A moment hierarchy for spins 5/2 on a polyhedron of 22 triangles and 3 quadrilaterals

All 16 sites have spin s = 5/2. H = Σ J Sᵢ·Sⱼ over 39 bonds:
J = 1 on the path 1–2–…–16, 1–3, 1–6, 1–10, 2–4, 2–10, 3–5, 3–6, 4–11, 4–13, 4–16, 5–15, 5–16, 6–8, 6–15, 7–9, 7–10, 8–14, 8–15, 9–14, 10–12, 11–13, 12–14, 13–16, 14–16
It has 2.8×10¹² states and 6 site symmetries. Enclose its ground-state energy E₀.

Bounds are rounded outwards (lower ones down, upper ones up). Gaps and percentages come from the printed bounds.

Luttinger–Tisza. As a matrix, J + diag(μ) ⪰ 0 for μ = 2.02 on {1,2,7,9,11,12}, 1.77 on {3,8,13}, 2.47 on {4,6,14}, 2.27 on {5,15,16} and 3.5 on {10}. Then H + ½Σ μSᵢ² is a sum of squares, and E₀ ≥ −½Σ μ s(s+1) = −½(6×2.02×8.75 + 3×1.77×8.75 + 3×2.47×8.75 + 3×2.27×8.75 + 3.5×8.75) ≥ −153.79. With s² instead, unentangled states have ⟨H⟩ ≥ −109.85.

Or split H into solvable pieces and their symmetry images, and add up the minima. S(A) sums the spins on the sites A:
  0.5 S(1,2,10)² ≥ 0.5×(1/2)×(3/2) = 0.375; likewise S(7,9,10)² and S(10,11,12)²
  0.5 S(1,3,6)² ≥ 0.5×(1/2)×(3/2) = 0.375; likewise S(2,3,4)², S(4,11,13)², S(6,7,8)², S(8,9,14)² and S(12,13,14)²
  0.5 S(4,5,16)² ≥ 0.5×(1/2)×(3/2) = 0.375; likewise S(5,6,15)² and S(14,15,16)²
  S₃·S₅ ≥ −(5/2)×(5/2 + 1) = −8.75; likewise S₈·S₁₅ and S₁₃·S₁₆
Subtract the squares' s(s+1) terms, 18×8.75 = 157.5. So E₀ ≥ 3×0.375 + 6×0.375 + 3×0.375 − 3×8.75 − 157.5 = −179.25.

Matrix-product states of spin 0 keeping 10, 30, 100 and 300 multiplets (80 s) certify E₀ ≤ −117.21, −121.40, −124.63 and −125.56. From below, minimize ⟨H⟩ over moments that obey ⟨O†O⟩ ≥ 0 for O in a growing span of operators, and two commutator conditions that any ground state meets. Quadratics are Sᵢ·Sⱼ, Sᵢ×Sⱼ and the symmetric traceless tensors SᵢᵃSⱼᵇ (also with i = j). Gaps are relative to the best trial energy, −125.56:
  the identity and the 16 spins, which is Luttinger–Tisza with the best μ (26 moments, <0.1 s): E₀ ≥ −153.71, gap 22%
  + quadratics on the 39 bonds (460 moments, 0.4 s): E₀ ≥ −132.66, gap 5.7%
  + quadratics on 96 pairs within distance 2 (1276 moments, 3 s): E₀ ≥ −131.05, gap 4.4%
  + quadratics on all 120 pairs (1302 moments, 4 s): E₀ ≥ −130.78, gap 4.2%
  + ⟨[H, Sᵢ·Sⱼ×Sₖ]⟩ = 0 (1302 moments, 4 s): E₀ ≥ −130.60, gap 4.0%
  + ⟨[O†, [H, O]]⟩ ≥ 0 (1302 moments, 16 s): E₀ ≥ −130.01, gap 3.5%
So −8.126 ≤ E₀/16 ≤ −7.847. Entanglement gains at least −109.85 + 125.56 = 15.71, and the enclosure's width, 4.45, is 28% of that.

The quadratics gain 22.93 in reaching −130.78. That bound falls to −134.39 (16% of the gain lost) without Sᵢ·Sⱼ, falls to −151.11 (89% of the gain lost) without Sᵢ×Sⱼ and falls to −130.86 (under 1% of the gain lost) without the tensors.

Uncertified mean ⟨Sᵢ·Sⱼ⟩ in the last relaxation (trial state in brackets), for 48 of the 120 pairs:
  distance 1: −1.62 (−2.41) on 3 pairs like 1–2, −4.22 (−4.17) on 6 pairs like 1–3, −5.37 (−5.29) on 6 pairs like 1–6, −3.98 (−3.53) on 6 pairs like 1–10, −0.33 (−0.10) on 6 pairs like 3–4, −4.30 (−3.33) on 3 pairs like 3–5, −3.16 (−3.24) on 6 pairs like 4–5
  distance 2: 2.76 (3.54) on 6 pairs like 1–4
  distance 3: −1.02 (−0.98) on 6 pairs like 1–13
The pieces' gap of 43% arises as the trial state's unrounded correlations give 0.5 S(1,2,10)² ≈ 3.6 against 0.375, 0.5 S(1,3,6)² ≈ 3.6 against 0.375, 0.5 S(4,5,16)² ≈ 3.2 against 0.375 and S₃·S₅ ≈ −3.3 against −8.75.

With ⟨H⟩ at most the trial energy, quadratics and commutators certify that in any ground state ⟨Sᵢ·Sⱼ⟩, averaged over the 6 pairs like 3–4, is in [−4.14, 4.18], which leaves its sign open. Likewise S(S+1) ≤ 51.3, so the total spin is at most 6.